Choosing N-representability conditions beyond P, Q and G: 6 electrons in 6 orbitals of the molecule CC=[SiH]S with its C1–C2 bond stretched to 2.45 Å

The molecule C₂H₆SSi (SMILES CC=[SiH]S, with its heavy atoms numbered from the left), with its C1–C2 bond stretched from 1.50 to 2.45 Å. Bond lengths in Å: C2–Si 1.75; S–H10 1.32. We keep 6 electrons in 6 localized RHF/cc-pVDZ orbitals, and freeze the other 42. Filled in the mean field: 1 = σ(S–H10), 2 = σ(C1–C2), 3 = π(C2–Si). Empty: 4 = π*(C2–Si), 5 = σ*(C1–C2), 6 = σ*(S–H10).

H = Σ h_pq E_pq + ½ Σ (pq|rs)(E_pq E_rs − δ_qr E_ps), where E_pq = a_p†a_q + b_p†b_q, and a and b annihilate up and down electrons. Our bounds are for this finite model, defined by these rounded integrals, with h_pq = h_qp, (pq|rs) = (qp|rs) = (rs|pq) and all others zero. All energies are in millihartree.
h11 = −1956, h22 = −1670, h33 = −1644, h44 = −1374, h55 = −1426, h66 = −1185, h12 = 10, h15 = 4, h16 = 49, h25 = 253, h26 = 1, h34 = −190, h56 = 1
(11|11) = 631, (11|22) = 131, (11|33) = 176, (11|44) = 194, (11|55) = 126, (11|66) = 546, (22|22) = 438, (22|33) = 302, (22|44) = 272, (22|55) = 446, (22|66) = 128, (33|33) = 391, (33|44) = 356, (33|55) = 301, (33|66) = 171, (44|44) = 359, (44|55) = 272, (44|66) = 189, (55|55) = 496, (55|66) = 123, (66|66) = 530
(14|14) = 2, (16|16) = 129, (23|23) = 13, (24|24) = 11, (25|25) = 154, (34|34) = 102, (35|35) = 10, (45|45) = 10, (46|46) = 1
(11|12) = 1, (11|15) = −6, (11|16) = −45, (11|25) = −27, (11|26) = −1, (11|34) = −16, (22|12) = 2, (22|15) = 2, (22|16) = −3, (22|25) = −17, (22|34) = 84, (22|56) = 1, (33|16) = 1, (33|25) = −97, (33|34) = 64, (44|16) = 11, (44|25) = −87, (44|34) = 31, (55|12) = 2, (55|15) = 2, (55|16) = −3, (55|25) = 10, (55|34) = 93, (55|56) = 1, (66|15) = −5, (66|16) = −57, (66|25) = −25, (66|26) = −1, (66|34) = −17
(12|25) = 1, (14|46) = 1, (15|16) = 1, (15|25) = 1, (16|25) = 1, (16|34) = −8, (16|56) = −2, (23|24) = 10, (23|35) = −10, (23|45) = −10, (24|35) = −9, (24|45) = −10, (25|26) = 1, (25|34) = −47, (34|56) = 1, (35|45) = 9

How cheaply can we bound the energy E of the lowest singlet to within 0.2? The variational 2-RDM (two-electron reduced density matrix) lower bound, or bootstrap, is a semidefinite program. Its unknowns are the one- and two-body moments (expectation values), and it minimizes ⟨H⟩ under conditions that the true state meets. The moments that it finds, the minimizer, need not be those of any state. They can be taken real, and averaged over spin rotations and the changes of orbitals' signs that leave H unchanged. We start with the sum rules ⟨N⟩ = 6, ⟨E_pq N⟩ = 6⟨E_pq⟩ and ⟨S²⟩ = 0, and with ⟨O†O⟩ ≥ 0 for every O that removes two electrons (the P condition), adds two (Q) or moves one (G). At each step we try further conditions, going on to larger ones, up to a limit, if none gains much. We shortlist them by their results, and from that list keep the cheapest that meets the target, or else the cheapest that gains at least half as much as the best.

For orbital 1, say, α1 = a1†a1, β1 = b1†b1, α1′ = 1 − α1, n1 = E11, m1 = 2 − n1, S1 is its spin, and z1 projects on zero occupation. A configuration lists the number of electrons in each orbital. The upper bound comes from a trial state, here the lowest singlet eigenvector, at −6750.433. Its main configurations, with their weights rounded down, are 222000 87.9%, 202020 6.1%, 220200 3.7%, 211110 0.92%, 022002 0.72%, 200220 0.34%. Numbers are computed in floating point unless they are called proved. Proved bounds are rounded outwards. Unproved energies and gains can be off by 1 in their last digit, as we round them so that they add up. Working uses the printed numbers, an expectation value given without working uses the unrounded moments, and a 0 may be a small number rounded.

Step 1. P, Q and G give −6753.117, which leaves a gap of 2.684. We show a few of the moments, rounded, in units of 10⁻⁴. We mostly pick ones that differ a lot from the trial state's, or that a test below depends on.
moment | meaning | trial state | minimizer
z2 | σ(C1–C2) empty | 653 | 703
m3n5 | holes in π(C2–Si) times electrons in σ*(C1–C2) | 237 | 486
n4n5 | electrons in π*(C2–Si) times electrons in σ*(C1–C2) | 233 | 457
S2·S3 | spin correlation of σ(C1–C2) and π(C2–Si) | −67 | −26
E52² | a pair from σ(C1–C2) to σ*(C1–C2) | −4909 | −5032
E52E34 | electrons from σ(C1–C2) to σ*(C1–C2) and from π*(C2–Si) to π(C2–Si) | −550 | −739
E52E43 | electrons from σ(C1–C2) to σ*(C1–C2) and from π(C2–Si) to π*(C2–Si) | 1227 | 1602
Against the trial state, the minimizer changes the terms of H that move no electrons by +3.43. Among the others, it saves most on moving two electrons from σ(C1–C2) and π(C2–Si) to π*(C2–Si) and σ*(C1–C2) (−3.32), then a pair from σ(C1–C2) to σ*(C1–C2) (−1.91), then a pair from π(C2–Si) to π*(C2–Si) (−1.76).
With K = n4 + n5 + n6 electrons excited, ⟨K(K − 1)⟩/⟨K⟩ would be 1 for double excitations alone. It is 1.14 in the trial state and 1.38 in the minimizer, whose excitations come in larger bunches.

Erdahl's T1 condition is ⟨O†O + OO†⟩ ≥ 0 for any sum O of products of three annihilators. The three-body terms cancel. T2 is like T1, but for products of a creator followed by two annihilators. The negative eigenvalues of the whole T1 matrix, over spin orbitals, add up to −1196 in those units, with most weight on products of the orbitals 235 (22%), 345 (19%), 234 (14%) and 245 (13%). Those of T2 add up to −5629, led by 4†25 (6%), 5†25 (5%), 2†25 (5%) and 2†34 (5%).

To find the numbered tests, we scan thousands of simple inequalities at the minimizer, and pick a few that it breaks, favouring short ones with a large estimated gain.

(1) This tests the amplitude for moving two electrons from σ(C1–C2) and π*(C2–Si) to π(C2–Si) and σ*(C1–C2) with the T1 operators u = a2b3a5, v = b2a3a5 and w = a2b2a4, writing (u,v) for ⟨u†v + vu†⟩.
(u,u) = ⟨α2β3α5 + α2′β3′α5′⟩ = ⟨α5 + α2′β3′ − α2′α5 − β3′α5⟩ = 721 + 118 − 720 − 131 = −12, which is already impossible
(v,v) = ⟨β2α3α5 + β2′α3′α5′⟩ = ⟨α5 + β2′α3′ − β2′α5 − α3′α5⟩ = 721 + 118 − 701 − 112 = 26
(w,w) = ⟨α2β2α4 + α2′β2′α4′⟩ = ⟨α4 + α2′β2′ − α2′α4 − β2′α4⟩ = 487 + 703 − 93 − 110 = 987
(u,v) = ⟨−a2†b3†b2a3⟩ = −17
(u,w) = ⟨a5†b3†b2a4⟩ = 209
(v,w) = ⟨−a3†a5†a4a2⟩ = −289
For O = 2u − 2v − w, (O,O) = 4(−12) + 4(26) + 987 − 8(−17) − 4(209) + 4(−289) = −813, which is impossible. The trial state gives 37.

(2) This tests the amplitude for moving two electrons from σ(C1–C2) and π*(C2–Si) to π(C2–Si) and σ*(C1–C2) with the T2 operators u = b2†a2b5, v = b2†b3a4 and w = b3†a2b4.
(u,u) = ⟨α2β2′β5 + α2′β2β5′⟩ = ⟨α2′ − α2′β2′ − α2′β5 + β2′β5⟩ = 720 − 703 − 701 + 720 = 36
(v,v) = ⟨β2′β3α4 + β2β3′α4′⟩ = ⟨β3′ − β2′β3′ + β2′α4 − β3′α4⟩ = 488 − 100 + 110 − 464 = 34
(w,w) = ⟨α2β3′β4 + α2′β3β4′⟩ = ⟨α2′ − α2′β3′ − α2′β4 + β3′β4⟩ = 720 − 118 − 110 + 487 = 979
(u,v) = ⟨−a2†b5†b3a4⟩ = −18
(u,w) = ⟨−b3†b5†b4b2⟩ = −289
(v,w) = 0
For O = 4u + v + w, (O,O) = 16(36) + 34 + 979 + 8(−18) + 8(−289) + 2(0) = −867, which is impossible. The trial state gives 149.

Three sets in braces give the orbitals for each of O's three factors. Doublet or quartet limits O to that spin. We can ask that a few orbitals have a positive reduced density matrix, with only the electron numbers and spins that the other orbitals can complete. Its higher moments are new unknowns, shared with any other condition on those orbitals.
A condition's cost is its number of Lagrange multipliers: one for an equation or inequality, and r(r + 1)/2 for each spin block with r rows, which makes 2034 for P, Q and G. Its least eigenvalue is that of its matrix at the current minimizer, in the moments' units, with a row for each distinct product of operators. Its gain is the rise in the bound when we add it and solve again. A density matrix has a row for each allowed state. Higher moments are chosen to make the least eigenvalue as large as possible, even where kept conditions share them.
To search for good orbitals for a type of condition, we estimate the gains of many choices, solve with up to three of the most promising, and list the best. Other candidates may just take the orbitals of a numbered test. In all we solve with 12 conditions, and list 7.
condition | cost | least eigenvalue | gain
(2) with any coefficients | 6 | −49 | 0.518
T1 on {2}{2,3}{4,5} | 24 | −92 | 0.982
density matrix of {2,3,5} | 105 | −2.6 | 0.528
quartet T2 on {2,4,5}†{2,3}{3,4,5} | 120 | −81 | 1.873
T2 on {2,5}†{3,4}{2,3,4} | 157 | −119 | 1.418
doublet T1 on {2,3}{2,4,5}{3,4,5} | 171 | −95 | 2.064
T2 on {2,3}†{2,3}{4,5} | 172 | −92 | 1.085
We keep quartet T2 on {2,4,5}†{2,3}{3,4,5}, and the gap falls to 0.811.

Step 2.
moment | meaning | trial state | minimizer
m1m2 | holes in σ(S–H10) times holes in σ(C1–C2) | 23 | 184
m1m3 | holes in σ(S–H10) times holes in π(C2–Si) | 17 | 29
m2n6 | holes in σ(C1–C2) times electrons in σ*(S–H10) | 23 | 184
E23E53 | electrons from π(C2–Si) to σ(C1–C2) and from π(C2–Si) to σ*(C1–C2) | 3 | 37
E52E43 | electrons from σ(C1–C2) to σ*(C1–C2) and from π(C2–Si) to π*(C2–Si) | 1227 | 1422

The negative eigenvalues of T1 add up to −654, led by 234 (15%), 345 (14%), 156 (10%) and 235 (9%). Those of T2 add up to −2710, led by 5†34 (5%), 2†34 (5%), 3†35 (5%) and 3†23 (4%).

(3) X = α3′ + α6 − α1′ takes integer values, so X(X − 1) ≥ 0.
⟨½X(X − 1)⟩ = ⟨α1′ − α1′α3′ − α1′α6 + α3′α6⟩ = 83 − 8 − 83 + 4 = −4, which is impossible. The trial state gives 0.2.

(4) This tests the amplitude for moving two electrons from π(C2–Si) to σ(C1–C2) and σ*(C1–C2) with the T1 operators u = b2a4a5, v = a3b3a4 and w = a2b4a5.
(u,u) = ⟨β2α4α5 + β2′α4′α5′⟩ = ⟨β2′ − β2′α4 − β2′α5 + α4α5⟩ = 714 − 56 − 676 + 28 = 10
(v,v) = ⟨α3β3α4 + α3′β3′α4′⟩ = ⟨α4 + α3′β3′ − α3′α4 − β3′α4⟩ = 471 + 426 − 452 − 434 = 11
(w,w) = ⟨α2β4α5 + α2′β4′α5′⟩ = ⟨α2′ − α2′β4 − α2′α5 + β4α5⟩ = 714 − 56 − 692 + 78 = 44
(u,v) = ⟨a5†b2†b3a3⟩ = 18
(u,w) = ⟨−a2†b4†b2a4⟩ = 11
(v,w) = 0
For O = 5u − 4v − w, (O,O) = 25(10) + 16(11) + 44 − 40(18) − 10(11) + 8(0) = −360, which is impossible. The trial state gives 24.9.

Braces limit O to some orbitals.
We solve with 11 conditions, and list 8.
condition | cost | least eigenvalue | gain
(3) alone | 1 | – | 0.012
(4) with any coefficients | 6 | −9.3 | 0.034
T1 on {4}{2,3}{3,5} | 34 | −11 | 0.049
quartet T2 on {3,4,5} | 45 | −5.9 | 0.052
(3) for every choice of orbitals | 60 | – | 0.012
doublet T1 on {4}{2,3,5}{2,3,4,5} | 78 | −24 | 0.131
quartet T2 on {2,3,4}†{2,4,5}{3,4,5} | 171 | −23 | 0.205
T2 on {3,4}†{2,5}{3,4} | 172 | −26 | 0.156
We keep doublet T1 on {4}{2,3,5}{2,3,4,5}, and the gap falls to 0.680.

Step 3. The unit is now 10⁻⁵.
moment | meaning | trial state | minimizer
m1m2 | holes in σ(S–H10) times holes in σ(C1–C2) | 234 | 1565
m1m3 | holes in σ(S–H10) times holes in π(C2–Si) | 166 | 363
m2m3 | holes in σ(C1–C2) times holes in π(C2–Si) | 2334 | 1748
m2n6 | holes in σ(C1–C2) times electrons in σ*(S–H10) | 232 | 1592
E52E43 | electrons from σ(C1–C2) to σ*(C1–C2) and from π(C2–Si) to π*(C2–Si) | 12272 | 13998

The negative eigenvalues of T1 add up to −5665, led by 234 (12%), 345 (11%), 156 (11%) and 126 (11%). Those of T2 add up to −23788, led by 5†25 (6%), 4†24 (5%), 2†25 (5%) and 2†34 (4%).

(5) This tests the amplitude for moving two electrons from π(C2–Si) and π*(C2–Si) to σ(S–H10) and σ*(S–H10) with the T2 operators u = a3†a1a6 and v = b6†b4a6.
(u,u) = ⟨α1α3′α6 + α1′α3α6′⟩ = ⟨α1′ − α1′α3′ − α1′α6 + α3′α6⟩ = 834 − 96 − 828 + 61 = −29, which is already impossible
(v,v) = ⟨β4α6β6′ + β4′α6′β6⟩ = ⟨β6 + β4α6 − β4β6 − α6β6⟩ = 831 + 113 − 73 − 819 = 52
(u,v) = ⟨a1†b6†b4a3⟩ = −30
For O = 4u + v, (O,O) = 16(−29) + 52 + 8(−30) = −652, which is impossible. The trial state gives 43.

(6) X = α2′ + α3′ − α5 takes integer values, so X(X − 1) ≥ 0.
⟨½X(X − 1)⟩ = ⟨α5 + α2′α3′ − α2′α5 − α3′α5⟩ = 7158 + 200 − 6933 − 456 = −31, which is impossible. The trial state gives 1.9.

T2′ extends T2 by letting each of its two squares add its own single annihilators, on any of the same orbitals, to O.
We solve with 43 conditions, and list 12. From a long list like this one we also drop some at random, but never the best of all.
condition | cost | least eigenvalue | gain
(6) alone | 1 | – | 0.013
(5) alone | 1 | – | 0.001
(6) for every choice of orbitals | 20 | – | 0.013
T2 on {3,6}†{6}{1,4} | 46 | −54 | 0.010
T2′ on {5,6} | 81 | −68 | 0.001
quartet T2 on {3,4,5}†{2,4,5}{3,4,5} | 171 | −67 | 0.092
quartet T2 on {2,3,4}†{2,4,5}{3,4,5} | 171 | −34 | 0.074
T1 on {2,3,4,5} | 220 | −73 | 0.102
T2 on {2,3,5,6}†{6}{1,2,3} | 378 | −123 | 0.039
density matrix of {2,3,4,5} | 860 | −4.8 | 0.511
T1 on {1,2,3,4,5} | 875 | −317 | 0.129
T2 on {3,4,5}†{2,3,5}{2,4,5} | 1074 | −124 | 0.267
We keep the density matrix of {2,3,4,5}, and the gap falls to 0.169.

These three additions cost 1058, and meet the target. Leaving out each addition in turn would lose 0.000, 0.000 and 0.511. So quartet T2 on {2,4,5}†{2,3}{3,4,5}, the costliest that the target can spare, could now be dropped, which would save 120 and leave a gap of 0.169. For comparison, P, Q and G would leave 0.522 with all of T1 at a cost of 2695, or 0.190 with all of T2′ at a cost of 30201.

For the conditions that we kept, the Lagrange multipliers write H as a constant plus terms with nonnegative expectation values (a sum-of-squares certificate, too long to print). Rounding them and the trial state, checking in exact arithmetic and rounding the result outwards proves −6750.603 ≤ E ≤ −6750.433.
Evaluating the certificate in the trial state shows where the remaining gap is, rounded so as to add up: 0.010 in P, 0.020 in Q, 0.092 in G and 0.047 in the density matrix of {2,3,4,5}. The other conditions have under 0.001 each.